Three-index conditions on a few orbitals: HBeNH₂ with N–H at 1.7 Å, (8e, 9o)

The model geometry is planar C2v, with these bond lengths in Å: Be–N 1.51; Be–H1 1.34; N–H2, N–H3 1.01. Angles: N–Be–H1 180°, H2–N–Be 125°. From there N–H2 and N–H3 are set to 1.7 Å, the pieces moving rigidly. H is the Coulomb Hamiltonian of 8 electrons in the 9 natural orbitals of a ¹A₁ CASSCF/cc-pVDZ solution, with 3 inner orbitals (3 a₁) kept full. This finite model is defined by its integrals in double precision, and its lower bounds say nothing about the continuum.

Orbitals (C2v labels; main atomic weights; outer means beyond the valence shells):
1 (a₁): mainly s; N 2s 79%, N 2p 8%
2 (b₁): N 2pπ
3 (a₁): σ(N–H); N 2p 55%, H2/H3 1s 39%
4 (b₂): σ(N–H); N 2p 51%, H2/H3 1s 48%
5 (a₁): σ*(N–H); H2/H3 1s 60%, N 2p 30%
6 (b₂): σ*(N–H); H2/H3 1s 52%, N 2p 48%
7 (b₁): partly outer N p
8 (a₁): σ*(Be–N); Be 2p 36%, Be 2s 33%, non-valence 15%
9 (b₂): partly outer

The determinant Φ with occupations |222200000⟩ lies at −70.5670 hartree. E is H's lowest singlet eigenvalue, in millihartree (mEh) from there, and −E will be called the correlation energy. On which orbitals must T1 and T2′ be imposed to mend the DQG lower bound?

Energy bounds are rounded outwards (lower ones down, upper ones up). The gaps and percentages that follow come from the printed numbers.

⟨H⟩ is linear in the one- and two-electron density matrices (the moments), so its minimum under conditions that every state obeys is a lower bound, here certified in interval arithmetic. The minimizing moments are called the optimum. With annihilators a, occupations n = a†a and their total N, ⟨B†B⟩ ≥ 0 for any linear combination B of monomials aa (D), a†a† (Q) or a†a (G). For aaa (T1) or a†aa (T2), the three-electron terms cancel in ⟨B†B + BB†⟩ ≥ 0. T2′ is ⟨B†B + CC†⟩ ≥ 0, where C is of type a†aa and B adds single annihilators to it. The moments are spin-invariant, and obey the sum rules ⟨X(N − 8)⟩ = ⟨XS_z⟩ = 0 for X = 1 or a†a.

Full CI (1,408 ¹A₁ functions) gives a state Ψ with the leading weights |222200000⟩ 0.833, |221111000⟩ 0.055, |220220000⟩ 0.026, |222002000⟩ 0.025, |222020000⟩ 0.012, |202200200⟩ 0.0060 and occupations 1.980, 1.962, 1.859, 1.844, 0.157, 0.136, 0.035, 0.017, 0.009. Ψ proves E ≤ −190.905 and is numerically exact, so a lower bound's gap to that is its own slack. DQG gives E ≥ −220.3 in 0.3 s, a gap of 29.395 mEh, or 15% of the correlation energy.

Restricted to k orbitals, T1 and T2′ are matrices with one row for each operator, or k(2k² − k + 1) spin-adapted rows. The DQG optimum, with (uncertified) occupations 1.968, 1.924, 1.844, 1.834, 0.189, 0.158, 0.044, 0.025, 0.016, violates them by over 10⁻⁵ on 4 of the 36 pairs, 44 of the 84 triples and 110 of the 126 quadruples of orbitals. An eigenvalue is the least value of a condition's mean square over B with coefficients of norm 1. Each line below adds the conditions on one of the most violated sets to DQG, or on all sets of a size at once, as separate matrices.
orbitals | rows | lowest eigenvalue | E ≥ | DQG gap closed
{1,7} | 14 | −0.0034 | −220.2 | 0.3%
{2,7} | 14 | −0.0016 | −220.3 | 0%
{3,4,6} | 48 | −0.011 | −219.9 | 1.4%
{3,4,5} | 48 | −0.011 | −219.9 | 1.4%
{4,5,6} | 48 | −0.0088 | −220.0 | 1.0%
{3,4,5,6} | 116 | −0.021 | −219.2 | 3.7%
{3,4,6,8} | 116 | −0.016 | −219.6 | 2.4%
{1,3,4,6} | 116 | −0.013 | −219.8 | 1.7%
{2,3,4,6} | 116 | −0.013 | −219.8 | 1.7%
all pairs | 504 | – | −220.1 | 0.7%
all triples | 4032 | – | −219.0 | 4.4%

Now grow the best of those quadruples, 3, 4 [σ(N–H)] and 5, 6 [σ*(N–H)], by adding each time the orbital that exposes the lowest eigenvalue. The DQG optimum violates T1 on the set. Take B₁ = a₄↓a₄↑a₃↑ and B₂ = a₅↓a₅↑a₃↑ (braces are anticommutators).
rounded mean of | Ψ | DQG
{B₁†, B₁} = n₃↑n₄↑n₄↓ + (1−n₃↑)(1−n₄↑)(1−n₄↓) = 1 − n₃↑ − n₄↑ − n₄↓ + n₃↑n₄↑ + n₃↑n₄↓ + n₄↑n₄↓ | 0.858 | 0.864
{B₂†, B₂} = n₃↑n₅↑n₅↓ + (1−n₃↑)(1−n₅↑)(1−n₅↓) | 0.019 | 0.002
{B₁†, B₂} = [n₃↑ + (1−n₃↑)]a†₄↑a†₄↓a₅↓a₅↑ = a†₄↑a†₄↓a₅↓a₅↑ | −0.105 | −0.095
In the last column the cross term's size exceeds the Cauchy–Schwarz limit √(0.864×0.002) = 0.042. For B = B₁ + 6B₂, ⟨B†B + BB†⟩ = 0.864 + 36×0.002 − 12×0.095 = −0.204, against 0.282 in Ψ.
The DQG optimum violates T2′ on the set. Take B₁ = a†₄↓a₆↑a₃↑ and B₂ = a†₃↓a₆↑a₄↑.
rounded mean of | Ψ | DQG
{B₁†, B₁} = n₃↑(1−n₄↓)n₆↑ + (1−n₃↑)n₄↓(1−n₆↑) = n₄↓ − n₃↑n₄↓ + n₃↑n₆↑ − n₄↓n₆↑ | 0.059 | 0.065
{B₂†, B₂} = (1−n₃↓)n₄↑n₆↑ + n₃↓(1−n₄↑)(1−n₆↑) | 0.020 | 0.002
{B₁†, B₂} = −[n₆↑ + (1−n₆↑)]a†₃↑a†₃↓a₄↓a₄↑ = −a†₃↑a†₃↓a₄↓a₄↑ | −0.028 | −0.026
In the last column the cross term's size exceeds the Cauchy–Schwarz limit √(0.065×0.002) = 0.011. For B = B₁ + 2B₂, ⟨B†B + BB†⟩ = 0.065 + 4×0.002 − 4×0.026 = −0.031, against 0.027 in Ψ. With 116 rows on {3,4,5,6} (0.3 s), E ≥ −219.2: 3.7% of the DQG gap is closed.

Adding orbital 1, 2, 7, 8 or 9 would expose an eigenvalue of −0.0089, −0.0032, −0.0031, −0.0083 or −0.0038, so 1 [mainly s] is next. The previous optimum violates T1 on the enlarged set. Take B₁ = a₃↓a₃↑a₁↑, B₂ = a₄↓a₄↑a₁↑ and B₃ = a₆↓a₆↑a₁↑.
rounded mean of | Ψ | optimum
{B₁†, B₁} = n₁↑n₃↑n₃↓ + (1−n₁↑)(1−n₃↑)(1−n₃↓) = 1 − n₁↑ − n₃↑ − n₃↓ + n₁↑n₃↑ + n₁↑n₃↓ + n₃↑n₃↓ | 0.8893 | 0.8906
{B₂†, B₂} = n₁↑n₄↑n₄↓ + (1−n₁↑)(1−n₄↑)(1−n₄↓) | 0.8819 | 0.8793
{B₃†, B₃} = n₁↑n₆↑n₆↓ + (1−n₁↑)(1−n₆↑)(1−n₆↓) | 0.0415 | 0.0359
{B₁†, B₂} = [n₁↑ + (1−n₁↑)]a†₃↑a†₃↓a₄↓a₄↑ = a†₃↑a†₃↓a₄↓a₄↑ | 0.0279 | 0.0289
{B₁†, B₃} = [n₁↑ + (1−n₁↑)]a†₃↑a†₃↓a₆↓a₆↑ = a†₃↑a†₃↓a₆↓a₆↑ | −0.0649 | −0.0507
{B₂†, B₃} = [n₁↑ + (1−n₁↑)]a†₄↑a†₄↓a₆↓a₆↑ = a†₄↑a†₄↓a₆↓a₆↑ | −0.1608 | −0.1739
For B = B₁ + 3B₂ + 15B₃, the last column gives ⟨B†B + BB†⟩ = 0.8906 + 9×0.8793 + 225×0.0359 + 6×0.0289 − 30×0.0507 − 90×0.1739 = −0.1168, against 1.9123 in Ψ.
The previous optimum violates T2′ on the enlarged set. Take B₁ = a†₁↓a₆↑a₃↑, B₂ = a†₁↓a₅↑a₄↑ and B₃ = a†₁↓a₄↑a₁↑.
rounded mean of | Ψ | optimum
{B₁†, B₁} = (1−n₁↓)n₃↑n₆↑ + n₁↓(1−n₃↑)(1−n₆↑) = n₁↓ − n₁↓n₃↑ − n₁↓n₆↑ + n₃↑n₆↑ | 0.0470 | 0.0557
{B₂†, B₂} = (1−n₁↓)n₄↑n₅↑ + n₁↓(1−n₄↑)(1−n₅↑) | 0.0453 | 0.0491
{B₃†, B₃} = n₁↑(1−n₁↓)n₄↑ + (1−n₁↑)n₁↓(1−n₄↑) | 0.0056 | 0.0012
{B₁†, B₂} = [(1−n₁↓) + n₁↓]a†₃↑a†₆↑a₅↑a₄↑ = a†₃↑a†₆↑a₅↑a₄↑ | −0.0413 | −0.0480
{B₁†, B₃} = [(1−n₁↓) + n₁↓]a†₃↑a†₆↑a₄↑a₁↑ = a†₃↑a†₆↑a₄↑a₁↑ | −0.0001 | −0.0030
{B₂†, B₃} = −[(1−n₁↓)n₄↑ − n₁↓(1−n₄↑)]a†₅↑a₁↑ = (n₁↓ − n₄↑)a†₅↑a₁↑ | 0.0001 | −0.0031
For B = B₁ + B₂ + 2B₃, the last column gives ⟨B†B + BB†⟩ = 0.0557 + 0.0491 + 4×0.0012 − 2×0.0480 − 4×0.0030 − 4×0.0031 = −0.0108, against 0.0321 in Ψ. With 230 rows on {1,3,4,5,6} (0.4 s), E ≥ −216.8: 12% of the DQG gap is closed.

Adding orbital 2, 7, 8 or 9 would expose an eigenvalue of −0.0047, −0.0045, −0.0097 or −0.0087, so 8 [σ*(Be–N)] is next. The previous optimum violates T1 on the enlarged set. Take B₁ = a₈↑a₆↑a₃↑, B₂ = a₆↑a₅↑a₁↑ and B₃ = a₈↑a₆↑a₁↑.
rounded mean of | Ψ | optimum
{B₁†, B₁} = n₃↑n₆↑n₈↑ + (1−n₃↑)(1−n₆↑)(1−n₈↑) = 1 − n₃↑ − n₆↑ − n₈↑ + n₃↑n₆↑ + n₃↑n₈↑ + n₆↑n₈↑ | 0.0454 | 0.0519
{B₂†, B₂} = n₁↑n₅↑n₆↑ + (1−n₁↑)(1−n₅↑)(1−n₆↑) | 0.0109 | 0.0096
{B₃†, B₃} = n₁↑n₆↑n₈↑ + (1−n₁↑)(1−n₆↑)(1−n₈↑) | 0.0026 | 0.0012
{B₁†, B₂} = −[n₆↑ + (1−n₆↑)]a†₃↑a†₈↑a₅↑a₁↑ = −a†₃↑a†₈↑a₅↑a₁↑ | 0.0082 | 0.0091
{B₁†, B₃} = [n₆↑n₈↑ − (1−n₆↑)(1−n₈↑)]a†₃↑a₁↑ = −(1 − n₆↑ − n₈↑)a†₃↑a₁↑ | 0.0035 | 0.0043
{B₂†, B₃} = −[n₁↑n₆↑ − (1−n₁↑)(1−n₆↑)]a†₅↑a₈↑ = (1 − n₁↑ − n₆↑)a†₅↑a₈↑ | 0.0016 | −0.0029
For B = B₁ − 2B₂ − 5B₃, the last column gives ⟨B†B + BB†⟩ = 0.0519 + 4×0.0096 + 25×0.0012 − 4×0.0091 − 10×0.0043 − 20×0.0029 = −0.0171, against 0.1182 in Ψ.
The previous optimum violates T2′ on the enlarged set. Take B₁ = a†₁↓a₃↑a₁↑, B₂ = a†₅↓a₈↑a₁↑ and B₃ = a†₁↓a₈↑a₁↑.
rounded mean of | Ψ | optimum
{B₁†, B₁} = n₁↑(1−n₁↓)n₃↑ + (1−n₁↑)n₁↓(1−n₃↑) = n₁↓ − n₁↑n₁↓ + n₁↑n₃↑ − n₁↓n₃↑ | 0.00569 | 0.00313
{B₂†, B₂} = n₁↑(1−n₅↓)n₈↑ + (1−n₁↑)n₅↓(1−n₈↑) | 0.00321 | 0.00219
{B₃†, B₃} = n₁↑(1−n₁↓)n₈↑ + (1−n₁↑)n₁↓(1−n₈↑) | 0.00392 | 0.00108
{B₁†, B₂} = [n₁↑ + (1−n₁↑)]a†₃↑a†₅↓a₈↑a₁↓ = a†₃↑a†₅↓a₈↑a₁↓ | 0.00094 | 0.00251
{B₁†, B₃} = [n₁↑(1−n₁↓) − (1−n₁↑)n₁↓]a†₃↑a₈↑ = (n₁↑ − n₁↓)a†₃↑a₈↑ | 0.00009 | 0.00024
{B₂†, B₃} = −[n₁↑n₈↑ − (1−n₁↑)(1−n₈↑)]a†₁↓a₅↓ = (1 − n₁↑ − n₈↑)a†₁↓a₅↓ | −0.00003 | 0.00165
For B = B₁ − B₂ + B₃, the last column gives ⟨B†B + BB†⟩ = 0.00313 + 0.00219 + 0.00108 − 2×0.00251 + 2×0.00024 − 2×0.00165 = −0.00144, against 0.01118 in Ψ. With 402 rows on {1,3,4,5,6,8} (0.8 s), E ≥ −212.8: 26% of the DQG gap is closed.

Adding orbital 2, 7 or 9 would expose an eigenvalue of −0.0052, −0.0050 or −0.011, so 9 [partly outer] is next. With 644 rows on {1,3,4,5,6,8,9} (1.9 s), E ≥ −205.45: 51% of the DQG gap is closed.

Adding orbital 2 or 7 would expose an eigenvalue of −0.0072 or −0.0058, so 2 [N 2pπ] is next. With 968 rows on {1,2,3,4,5,6,8,9} (2.8 s), E ≥ −202.12: 62% of the DQG gap is closed.

Orbital 7 [partly outer N p] comes last. With 1,386 rows on {1,2,3,4,5,6,7,8,9} (5.6 s), E ≥ −192.342: 95% of the DQG gap is closed, and 1.437 mEh (0.75% of the correlation energy) is left.

Leaving one orbital out loses part of the full gain, from DQG to T1 and T2′ on all orbitals:
orbital | occupation in Ψ | E ≥ | share of the full gain lost
1 [mainly s] | 1.980 | −209.90 | 63%
2 [N 2pπ] | 1.962 | −203.09 | 38%
3 [σ(N–H)] | 1.859 | −209.06 | 60%
4 [σ(N–H)] | 1.844 | −207.39 | 54%
5 [σ*(N–H)] | 0.157 | −208.25 | 57%
6 [σ*(N–H)] | 0.136 | −207.13 | 53%
7 [partly outer N p] | 0.035 | −202.12 | 35%
8 [σ*(Be–N)] | 0.017 | −205.32 | 46%
9 [partly outer] | 0.009 | −203.23 | 39%

So 7 of the 9 orbitals, with 46% of the rows, bring 53% of what all 9 gain.